Bounds on the spin states of an octahedral d⁶ complex

The cluster has seven orbitals and 10 electrons, with model parameters in eV:
- ion A: orbitals xz, yz, xy, z² and x²−y² at ε = −24.2, with z² and x²−y² raised by 1.5; U = 6, J = 0.8
- ligand L: orbitals z² and x²−y² at ε = 0; no interaction
Each atom has Σ εᵢnᵢ + U Σ nᵢ↑nᵢ↓, plus Kanamori's (U − 5J/2)nᵢnⱼ − 2J Sᵢ·Sⱼ + J(c†ᵢ↑c†ᵢ↓cⱼ↓cⱼ↑ + h.c.) for each pair of its orbitals. The hopping −t Σσ (c†ᵢσ cⱼσ + h.c.) has t = 1.36 for A(z²)–L(z²) and A(x²−y²)–L(x²−y²). Ligand orbitals are named after the d orbitals whose symmetry they share.

E(S) is this finite model's lowest energy with total spin S, measured from −82.6 eV, the rounded minimum without hopping. Which spin is lowest, and how much of the Hilbert space does a proof need?

Bounds are rounded outwards (lower ones down, upper ones up, after a tiny safety margin that can shift even round values). Unless stated otherwise, differences and percentages come from the printed numbers, and those marked ≤ are rounded up.

Write n(s) for an atom with n electrons and spin s. The atomic multiplets used below are
- A: 6(2) at −82.6; 6(1) at −80.411 and −75.989; 6(0) at −79.900; 7(3/2) at −79.6 and −78.1; 7(1/2) at −78.285, −77.2 and −76.293; 8(1) at −73 and −71.5; 8(0) at −71.4 and −70.629
- L: 0 for any filling

Sort the states of spin S into classes by the multiplet on each atom. If a state's parts have lengths xₖ, then ⟨H⟩ ≥ Σ fₖxₖ² − 2Σ τₖₗxₖxₗ, where fₖ is class k's atomic energy and τₖₗ, for l < k, is the norm of the hopping between two classes. So this comparison matrix's lowest eigenvalue bounds E(S) from below. H also conserves the parity of the electron count in each of {A(z²), L(z²)}, {A(x²−y²), L(x²−y²)}, A(xz), A(yz) and A(xy), so each parity sector can have its own matrix, and E(S) is at least the least of their bounds. Numerically a lowest state lies in (even, even, even, even, even) for S = 0, (even, odd, even, odd, even) for S = 1 and (odd, odd, odd, even, odd) for S = 2. There the matrix has 17 classes for S = 0, 12 classes for S = 1 and three classes for S = 2, of which the table lists the main ones.

class | A L | f | τ to earlier rows, S = 0 | τ to earlier rows, S = 1 | τ to earlier rows, S = 2 | x² at the bound, S = 2 | true weight
1 | 6(2) 4(0) | 0 | no such state | no such state | – | 0.867 | 0.867
2 | 6(1) 4(0) | 2.189 | no such state | – | no such state | – | –
3 | 6(0) 4(0) | 2.7 | – | no such state | no such state | – | –
4 | 7(3/2) 3(1/2) | 3 | no such state | 1.51 to 2 | no such state | – | –
5 | 7(1/2) 3(1/2) | 4.315 | 2.63 to 3 | no such state | no such state | – | –
6 | 7(3/2) 3(1/2) | 4.5 | no such state | no such state | 1.92 to 1 | 0.130 | 0.130
7 | 7(1/2) 3(1/2) | 5.4 | no such state | 1.42 to 2 | no such state | – | –
8 | 7(1/2) 3(1/2) | 6.307 | no such state | 0.994 to 2 | no such state | – | –
9 | 6(1) 4(0) | 6.611 | no such state | 0.417 to 4, 0.390 to 7, 0.287 to 8 | no such state | – | –
10 | 8(1) 2(1) | 9.6 | 2.27 to 5 | no such state | no such state | – | –
11 | 8(1) 2(0) | 11.1 | no such state | 1.92 to 4, 1.36 to 7, 1.08 to 8 | no such state | – | –
12 | 8(1) 2(1) | 11.1 | no such state | 0.785 to 4, 1.47 to 7, 0.882 to 8 | no such state | – | –
13 | 8(0) 2(0) | 11.2 | 1.85 to 5 | no such state | no such state | – | –
14 | 8(0) 2(0) | 11.971 | 1.41 to 5 | no such state | no such state | – | –
the rest | … | … | … | … | … | 0.003 | 0.003

With their entries unrounded, the whole matrices' lowest eigenvalues are at least 0.2672, 0.2594 and −0.7447. Next, keep all states below a cut in f. Alone they give an upper bound. Keeping their coupling to the rest, whose own block is replaced by floors from its comparison matrix, gives a lower bound. For S = 2 the cuts keep 3, 5, 23, 26 and 35 of 35 states. The last row is a verified diagonalization, and the others took 0.6 s in all.

method | E(0) | E(1) | E(2)
classes by charge alone | ≥ 0.158 | ≥ −0.152 | ≥ −1.011
classes by multiplet | ≥ 0.267 | ≥ 0.259 | ≥ −0.745
classes by multiplet and parity | ≥ 0.267 | ≥ 0.259 | ≥ −0.745
cut at 1 eV | ≥ 0.267 | ≥ 0.259 | [−0.745, 0.001]
cut at 3 eV | [0.267, 2.700] | [0.259, 2.189] | [−0.745, 0.001]
cut at 6 eV | [0.267, 0.757] | [0.259, 0.743] | [−0.745, −0.710]
cut at 10 eV | [0.278, 0.525] | [0.352, 0.616] | [−0.745, −0.710]
cut at 16 eV | [0.291, 0.322] | [0.374, 0.380] | [−0.745, −0.744]
all states | [0.2966, 0.2967] | [0.3743, 0.3744] | [−0.7447, −0.7446]

For S = 2 the multiplet bound in the sector shown is tight to 10⁻⁶ eV before rounding. The ground state is a quintet, and the singlet is 1041.2 to 1041.4 meV higher. Given its upper bound, the rows down to classes by charge alone already exclude the other spins shown.

With every hopping scaled, the bound by multiplet and parity and a numerical eigenvector give these brackets.

factor | E(0) | E(1) | E(2) | width/|E(2)|
0.25 | [2.45538, 2.45586] | [1.9873, 1.9890] | [−0.05101, −0.05100] | ≤0.02%
0.5 | [1.8756, 1.8802] | [1.534, 1.550] | [−0.19985, −0.19984] | ≤0.01%
1.5 | [−1.662, −1.583] | [−1.341, −1.029] | [−1.52980, −1.52979] | ≤0.01%
2 | [−3.787, −3.643] | [−3.154, −2.579] | [−2.47072, −2.47071] | ≤0.01%